Levels of a shifted logarithmic potential, bounded by its classical partition function

In the continuum in three dimensions, H = −∇² + V(r) (ħ = 1, mass ½), with V(r) = 0.5 ln(1 + r). Bound the lowest level E for ℓ = 0, 1, 2, 4, 6, 7 and 8, from integrals of the Boltzmann factor e^(−tV). Errors, in brackets, are relative to the kinetic energy.

Bounds are rounded outwards (lower ones down, upper ones up). Errors come from the printed numbers, unless stated otherwise.

Dividing out r^ℓ makes each of these levels a ground state in D = 3 + 2ℓ dimensions. There the classical partition function is Z = cJ/t^(D/2), with J = ∫r^(D−1) e^(−tV) dr and c = 2^(1−D)/Γ(D/2). Golden–Thompson gives e^(−tE) ≤ Z for every t (Symanzik's bound). One can instead bound the kinetic energy by the density's entropy (log-Sobolev), and then use Gibbs' variational principle. That raises the bound to E ≥ (D ln(e/2) − ln Z)/t, which is exact for an oscillator. For comparison, Hardy's inequality gives E ≥ min[V + 0.25(D − 2)²/r²]. From above, ψ = e^(−tV/2) has the energy ⟨V⟩ + 0.25t²⟨V′²⟩, where V′ = 0.5/(1 + r). Integrals are enclosed in interval arithmetic, and errors are measured from the middle of a validated node count's interval.

For ℓ = 0, D = 3, c = 1/(2√π) and 0.8712 < E < 0.8713, with a kinetic energy near 0.182.
- Hardy's inequality gives the minimum of V + 0.25/r², at r ≈ 1.3, so E ≥ 0.564 (169%).
- Symanzik, at t = 9.8: J ≈ 0.09307 and ln Z ≈ −7.063, so E ≥ 0.720 (83%).
- Log-Sobolev, at t = 9.1: J ≈ 0.14254, so tE is at least about 0.9206 + 6.5261, and E ≥ 0.818 (29%). Numerically, Gibbs' step causes 89% of the unrounded error.
- The trial state, at t = 8.1: ⟨V⟩ ≈ 0.8840 and ⟨V′²⟩ ≈ 0.0263110, so E ≤ 1.316 (244%).

The log-Sobolev bound in the other sectors:
ℓ | c | t | J | ln Z | lower
1 | 1/(12√π) | 13 | 0.073882 | −12.0749 | 1.046 (25%)
2 | 1/(120√π) | 17 | 0.045466 | −18.3669 | 1.206 (22%)
4 | 1/(30240√π) | 25 | 0.023501 | −32.3438 | 1.428 (18%)
6 | 1/(17297280√π) | 33 | 0.014886 | −47.6696 | 1.584 (15%)
7 | 1/(518918400√π) | 37 | 0.012373 | −55.7247 | 1.647 (14%)
8 | 1/(17643225600√π) | 41 | 0.010495 | −64.0018 | 1.703 (13%)

The other two lower bounds, the trial state's upper bound, and the true level with its uncertified kinetic energy:
ℓ | Hardy | Symanzik | trial state | E between | ⟨T⟩
1 | 0.935 (79%) | 0.932 (80%) | 1.571 (230%) | 1.0974 and 1.0975 | 0.206
2 | 1.142 (51%) | 1.083 (78%) | 1.741 (225%) | 1.2532 and 1.2533 | 0.217
4 | 1.400 (30%) | 1.295 (76%) | 1.972 (221%) | 1.4680 and 1.4681 | 0.228
6 | 1.568 (21%) | 1.446 (73%) | 2.130 (219%) | 1.6179 and 1.6180 | 0.234
7 | 1.635 (19%) | 1.507 (73%) | 2.194 (218%) | 1.6789 and 1.6790 | 0.236
8 | 1.694 (17%) | 1.562 (72%) | 2.251 (218%) | 1.7332 and 1.7333 | 0.237

Hardy beats Symanzik for ℓ = 1, 2, 4, 6, 7 and 8, but never beats log-Sobolev here.